16 electrons with spin and two valleys in a two-dimensional parabolic dot

N = 16 electrons with spin and two valleys have H = Σ½(pᵢ² + rᵢ²) + ΣV(rᵢⱼ) on ℝ², in oscillator units, with V = 1/r for each of 120 pair distances r. E is the ground-state energy.

Bounds are rounded outwards (lower ones down, upper ones up), and the constants in the tangent bound in the safe direction; a tiny safety margin can shift even round values. Gaps come from the printed numbers.

Filling shells gives 4 × 1 + 8 × 2 + 4 × 3 = 32 for V = 0, of which 31 is internal. Keeping fractions x of the internal kinetic energy and y of the trap leaves 31√(xy).

Tangent: convexity in r² gives 1/r ≥ 3/(2 × 2.8) − r²/(2 × 2.8³). Over 120 pairs that uses 16 × 1/2.8³ ≤ 0.72887 of the trap, so E ≥ 1 + 31√0.27113 + 180/2.8, at least 81.42.

Pairs: give them 0.8 of the kinetic energy and 0.95 of the trap, as 1.6p²/16 + 0.95r²/32 + 1/r each. Its levels are certified to be at least 0.6785 if even and 0.6948 if odd, and the Young diagram [4⁴] allows the most even pairs, (120 + 0)/2 = 60. So E ≥ 1 + 31√(0.2 × 0.05) + 60 × 0.6785 + 60 × 0.6948 ≥ 86.49. Giving them everything, as Hall and Post do, yields 86.52, which is better.

Onsager: centre a countercharge 16 on the centre of mass, ρ = 0, with surface density ∝ √(3.7² − ρ²). In the plane its potential is at least 12π(1 − ρ²/27.38)/3.7, and its self-energy is 76.8π/3.7. Spreading each electron on a sphere of radius 3.7/√48 costs at most √48/3.7. As field energy is positive, ΣV + 0.74426 × ½Σρᵢ² ≥ 1 × (97.814 − 29.960) up to rounding, so E ≥ 1 + 31√0.25574 + 67.854, at least 84.53.

From above, average the C(12, 4) determinants of least quanta at internal frequency Ω. By relative quanta q, with 1/r in units of √(πΩ/2):
q | pairs | ⟨1/r⟩ | product
0 | 1629/44 | 1 | 37.023
1 | 565/11 | 1/2 | 25.682
2 | 423/22 | 1/2 | 9.614
3 | 125/11 | 3/8 | 4.261
4 | 45/44 | 3/8 | 0.384
The sum is 76.964, so the energy is 1 + 15.5(Ω + 1/Ω) + 96.460√Ω, and Ω = 0.41 gives E ≤ 106.93.

Relative to the shift 106.93 − 32, the gaps are 34% for the tangent, 27% for pairs and 30% for Onsager, so 86.52 ≤ E ≤ 106.93.

For other N:
N | free | tangent point | tangent bound | radius | Onsager | Ω | upper
8 | 12 | 2.3 | 25.69 | 3.15 | 24.21 | 0.47 | 33.31
15 | 29 | 2.75 | 73.05 | 3.65 | 75.21 | 0.42 | 95.89
17 | 35 | 2.85 | 90.10 | 3.75 | 94.24 | 0.41 | 118.39
32 | 88 | 3.45 | 257.52 | 4.5 | 289.16 | 0.37 | 341.77